Exactly solvable pieces for the spin-1/2 Heisenberg model on the triangular kagome lattice, J = (1/2, 1)

Spins 1/2 sit on the infinite triangular kagome lattice (a kagome lattice with a small triangle set into each triangle). Its 2D cell has nine sites (A1 to A3, B1 to B6), and B5(0,−1) is B5 shifted by (0,−1) cells. Each cell's 18 bonds form two symmetry classes:
class 1, J₁ = 1/2: A1–B1, A1–B3, A1–B5(0,−1), A1–B6(0,−1), A2–B1, A2–B2, A2–B4, A2–B5, A3–B2, A3–B3, A3–B4(−1,0), A3–B6(−1,0) (making a connected net)
class 2, J₂ = 1: B1–B2, B1–B3, B2–B3, B4–B5, B4–B6, B5–B6 (making triangles)
H = Σ J Sᵢ·Sⱼ counts each bond once, with ħ = 1. Bound the ground-state energy per site, e.

Decimal bounds are rounded outwards (lower ones down, upper ones up). Gaps and percentages come from the printed numbers.

Let cₖ be the mean of ⟨S·S⟩ over class k. The classes have 4/3 and 2/3 bonds per site, so e = (2/3)c₁ + (2/3)c₂. An operator inequality on a small piece, averaged over its symmetry copies, constrains c₁ and c₂ in any state. Minimizing e under such constraints gives a lower bound. A piece's sites are numbered as listed, and a sum of spins shares its letter with its quantum number.

Single bonds allow −3/4 ≤ c₁, c₂ ≤ 1/4, so e ≥ −1, with the optimum c = (−3/4, −3/4).

Stars.
(a) On the four-arm star {B1, A1, A2, B2, B3}, K = S₂+S₃+S₄+S₅ and T = S₁+K give S₁·K = (1/2)T(T+1) − (1/2)K(K+1) − 3/8, with minimum −3/2 at (K, T) = (2, 3/2) (next −1 at (1, 1/2), then 0 at (0, 1/2)). Its bonds 1–2, 1–3 (class 1) and 1–4, 1–5 (class 2) give 2c₁ + 2c₂ ≥ −3/2, which the last optimum's −3 violates.
By (a), e = (1/3)(2c₁ + 2c₂) ≥ −1/2, now at c = (−3/8, −3/8).

Simplices.
(b) On the triangle {A2, B1, B2}, T = S₁+S₂+S₃ gives S₁·S₂ + S₁·S₃ + S₂·S₃ = (1/2)T(T+1) − 9/8, with minimum −3/4 at T = 1/2 (next 3/4 at 3/2). Its bonds 1–2, 1–3 (class 1) and 2–3 (class 2) give 2c₁ + c₂ ≥ −3/4, which the last optimum's −9/8 violates.
(c) The triangle {B1, B2, B3} has the levels of (b). Its three bonds of class 2 give 3c₂ ≥ −3/4, which the last optimum's −9/8 violates.
By (b) and (c), e = (1/3)(2c₁ + c₂) + (1/9)(3c₂) ≥ −1/4 − 1/12 = −1/3, now at c = (−1/4, −1/4).

Complete multipartite pieces.
(d) On the square {A1, B2, B1, B3} (opposite corners first), K = S₁+S₂, L = S₃+S₄ and T = K+L give K·L = (1/2)T(T+1) − (1/2)L(L+1) − (1/2)K(K+1), with minimum −2 at (K, L, T) = (1, 1, 0) (next −1 at (1, 1, 1)). Its bonds 1–3, 1–4 (class 1) and 2–3, 2–4 (class 2) give 2c₁ + 2c₂ ≥ −2, which the last optimum's −1 satisfies.
They gain nothing, as c = (−1/4, −1/4) still satisfies the one inequality kept for these pieces.

Pieces with weighted inner bonds gain nothing, as c = (−1/4, −1/4) still satisfies all 20 inequalities kept for these pieces, which aren't listed here.

Trial states give upper bounds.
Point the spins in a plane, with A1 at 0°, A2 at 120°, A3 at 240°, B1 at 240°, B2 at 0°, B3 at 120°, B4 at 0°, B5 at 240°, B6 at 120° in every cell. Then c₁ = (1/4)cos 120° and c₂ = (1/4)cos 120°, so e ≤ −1/6 < −0.1666.
Or isolate the two-arm star {B3, A1, A3}, the bond {A2, B4} and the bonds {B1, B2} and {B5, B6}, repeated in every cell. Rotation-averaged ground states make all other bonds vanish. On {B3, A1, A3}, K = S₂+S₃ and T = S₁+K give (1/2)S₁·K = (1/4)T(T+1) − (1/4)K(K+1) − 3/16, with minimum −1/2 at (K, T) = (1, 1/2). So e ≤ (−1/2 − 3/8 − 2 × 3/4)/9 = −19/72 < −0.2638.

Each row keeps the pieces above it, except in the last column. Gaps run from the exact fractions above to the −19/72 of the product of pieces, relative to its magnitude.
pieces added | inequalities kept for these pieces (the strongest for each left side) | e ≥ | gap | e ≥ from these and single bonds
single bonds | 4 | −1.0000 | 279% | −1.0000
stars | 5 | −0.5000 | 89% | −0.5000
simplices | 2 | −0.3334 | 26% | −0.3334
complete multipartite pieces | 1 | −0.3334 | 26% | −0.6667
pieces with weighted inner bonds | 20 | −0.3334 | 26% | −0.3334
The last column also rests on:
  2c₁ + 4c₂ ≥ −3/2, from weights 2 (3–4) and 1 (1–3, 1–4, 2–3, 2–4) on the braced square {A1, B2, B1, B3}
  4c₁ + 2c₂ ≥ −3/2, from weights 1 (1–2, 1–3, 1–4, 1–5, 2–3, 4–5) on the bow tie {A1, B1, B3, B5(0,−1), B6(0,−1)}
  for complete multipartite pieces, e = (1/3)(2c₁ + 2c₂) ≥ −2/3
  for pieces with weighted inner bonds, e = (1/9)(2c₁ + 4c₂) + (1/9)(4c₁ + 2c₂) ≥ −1/6 − 1/6 = −1/3
Of the inequalities kept in all rows together, 22 aren't printed above, as no bound in the table needs them.

So −0.3334 ≤ e ≤ −0.2638. The product of pieces, with c = (−7/48, −1/4), leaves slack 5/24 in (b) and 0 in (c). Multiplied by 1/3 and 1/9, that is 100% and 0% of the gap of 5/72. With e ≤ −19/72, single bonds and the lettered inequalities force −0.355 ≤ c₁ ≤ −0.145; −0.250 ≤ c₂ ≤ −0.041.